Spin-polarized electrons in the n = 0 Landau level at ν = 1/4 with Coulomb repulsion: bounds in the thermodynamic limit

Spin-polarized electrons are restricted to the n = 0 Landau level of the infinite plane, at filling ν = 1/4. In units of the magnetic length ℓ and e²/ℓ, the potential's Fourier transform is 2πf(q)/q with f = 1, the level's form factor is F(q) exp(−q²/4) with F = 1, and a uniform background cancels the q = 0 term. Bound e, the least energy per particle of a translation-invariant state.

Bounds are rounded outwards (lower ones down, upper ones up). Gaps come from the printed numbers.

A full level has the exchange energy −X, with X = ½∫ f F² exp(−q²/2) dq ≈ 0.62666 (rounded up), and uniform Hartree–Fock has e₀ = −νX ≈ −0.1567. Fourier components b_G of the local filling add Σ b_G² U(G)/(2ν), where U is the direct minus the exchange potential. These periodic states (the crystals are triangular), averaged over translations, bound e from above. Each shows its first shells with |b_G| > 0.002, with U at the unrounded G, and r collects the other shells and the rounding.
Stripes of wave number 1.3, G ≈ 1.30, 2.60, 3.90: e₀ + 2·[2·0.225²·(−0.528) + 2·0.159²·(−0.415) + 2·0.075²·(−0.267) + r] ≤ −0.315, with r ≈ −0.002.
Electron crystal, G ≈ 1.35, 2.33, 2.69: e₀ + 2·[6·0.159²·(−0.538) + 6·0.064²·(−0.460) + 6·0.041²·(−0.400) + r] ≤ −0.3511, with r ≈ −0.0003.
Two-electron bubbles, G ≈ 0.95, 1.65, 1.90: e₀ + 2·[6·0.154²·(−0.345) + 6·0.041²·(−0.555) + 6·0.009²·(−0.530) + r] ≤ −0.290, with r ≈ −0.012.
Three-electron bubbles, G ≈ 0.78, 1.35, 1.56: e₀ + 2·[6·0.153²·(−0.133) + 6·0.037²·(−0.538) + 6·0.005²·(−0.557) + r] ≤ −0.232, with r ≈ −0.0146.

The pair projector on relative angular momentum m has the Fourier transform 4π L_m(q²) exp(−q²/2), with Laguerre's L_m. A positive-definite interaction costs at least its Hartree energy less its self-energy, which for that projector is ν − (−1)^m per particle. Pairs with even m don't occur, so their energies can be changed freely, and the others can be lowered. So add any pair energies w_m with w_m ≤ 0 for odd m and P(q) = f F² + 2q Σ w_m L_m(q²) ≥ 0 for q ≥ 0. Then e ≥ −X − (3/4) Σ_even w_m + (5/4) Σ_odd w_m.
With w₀, …, w₂ = −0.401, −0.057, 0, Σ w_m L_m(x) = −0.458 + 0.057 x, at x = q². An exact root count shows P ≥ 0, with a local minimum of 0.00060 at q ≈ 1.64. So e ≥ −0.62666 + (−3/4)·(−0.401) + (5/4)·(−0.057) ≥ −0.3972.
With w₀, …, w₄ = −0.476, −0.095, −0.026, −0.007, 0, Σ w_m L_m(x) = −0.604 + 0.168 x − 0.047 x²/2! + 0.007 x³/3!, at x = q². An exact root count shows P ≥ 0, with local minima of 0.0025 at q ≈ 1.42 and 0.048 at q ≈ 2.72. So e ≥ −0.62666 + (−3/4)·(−0.502) + (5/4)·(−0.102) ≥ −0.3777.

The table gives the best such bound, with w_m to six places, as more m are used, so its rows are separate certificates that can beat the more coarsely rounded working above. It also describes the dual optimum (uncertified): the rings where P = 0, which carry all its structure factor, and its pairs per particle in each channel, which would be 1/2 without correlations.
m ≤ | e ≥ | gap | first rings, q | pairs, m = 1, 3, … | time
0 | −0.6267 | 142% | – | – | 0.1 s
2 | −0.3971 | 24% | 1.63 | 0 | 0.3 s
4 | −0.3763 | 13% | 1.41, 2.83 | 0, 0 | 0.2 s
6 | −0.3735 | 12% | 1.37, 2.57, 3.94 | 0, 0, 3×10⁻⁵ | 0.5 s
8 | −0.3735 | 12% | 1.37, 2.57, 3.94 | 0, 0, 1×10⁻⁵, 3.66 | 0.3 s
12 | −0.3732 | 11% | 1.36, 2.50, 3.27 | 0, 0, 0.17, 3.01 | 80 ms
20 | −0.3728 | 11% | 1.35, 2.28, 2.68 | 0, 0, 0.30, 2.63 | 0.4 s
32 | −0.3728 | 11% | 1.35, 2.20, 2.59 | 0, 0, 0.32, 2.58 | 1 s
So −0.3728 ≤ e ≤ −0.3511, with the lower bound from the row m ≤ 20, whose own certificate isn't printed. Gaps are shares of e₀ − (−0.3511) = 0.1944, and include the trial state's error.

Other fillings, with m ≤ 20:
ν | e ≥ | e ≤ | best state tried
1/6 | −0.3097 | −0.2985 | electron crystal
1/3 | −0.4228 | −0.3884 | electron crystal
2/5 | −0.4559 | −0.4121 | electron crystal
1/2 | −0.4974 | −0.4433 | electron crystal